Extinction rate of a population with threshold infection and gap filling

Each site of an infinite chain is empty (0) or holds a particle (1). Strings of adjacent sites change as follows:
1 → 0 at rate 1
100 → 110, 001 → 011 and 101 → 111 at rate 0.5 each
101 → 111 at rate 1.5
Bound the gap α above the empty state: the supremum of the rates at which the mean particle number decays exponentially from every finite start.

Bounds are rounded outwards (lower ones down, upper ones up). The percentage width comes from the printed bounds.

Let [w] count the occurrences of a pattern w, with * for any site, and let a prime denote the expected rate of change. Empty sites can be eliminated, as in [10] = [1] − [11]. Then
[1]′ = −[11] + [1*1] − [111]
[11]′ = [1] − 3[11] + 3[1*1] − 3[111]

Lower bounds. These equations need not close. It is enough to find a combination F, at least a multiple of the particle number, with F′ ≤ −γF in every finite configuration; then α ≥ γ.
- F = [1] has F′ = −[11] + [1*1] − [111]. On the configurations 1, 11, 101, 111, 1001, 1011, 1101, 1111, −F′/F is 0, 0.50, −0.50, 0.67, 0, 0, 0, 0.75. In general −F′ + F = 2[11] + [001] ≥ 0, which does not show decay.
- F = 50[1] − 19[11] = 31[1] + 19[01] has F′ = −19[1] + 7[11] − 7[1*1] + 7[111]. On the configurations 1, 11, 101, 111, 1001, 1011, 1101, 1111, −F′/F is 0.38, 0.38, 0.45, 0.38, 0.38, 0.44, 0.44, 0.38. In general −F′ − 0.38F = 0.22[11] + 7[101] ≥ 0, so α ≥ 0.38.

Upper bounds. Ending the process once its particles span more than 3 sites only speeds the decay. The shapes 1, 11, 101, 111 then have the generator G = [[−2,1,0,0], [2,−3,0,1], [2,0,−5,2], [0,2,1,−4]]. The vector f = (24, 32, 23, 26) has −Gf = (16, 22, 15, 17) ≤ 0.688f, so α ≤ 0.688. Widths 2, 4, 6, 9, 12 with f optimized give 1.00, 0.535, 0.433, 0.3977, 0.3920 (the last in 4 s).

An F with F′ ≥ −γF likewise gives α ≤ γ. Linear programs over the patterns up to each length, verified in integers, give:
length | α ≥ | α ≤ | seconds
1 | fails (≈ −1.0) | 1.00 | 0.2
2 | 0.381 | 0.439 | 0.2
3 | 0.3887 | 0.416 | 0.2
4 | 0.3903 | 0.405 | 0.2
5 | 0.3907 | 0.3980 | 0.3
6 | 0.3908 | 0.3947 | 0.7
8 | 0.3908 | 0.3920 | 9.6

So 0.3908 ≤ α ≤ 0.3920, a width of 0.31% of the upper bound. Of the lengths tried, 2 is the first to prove exponential extinction.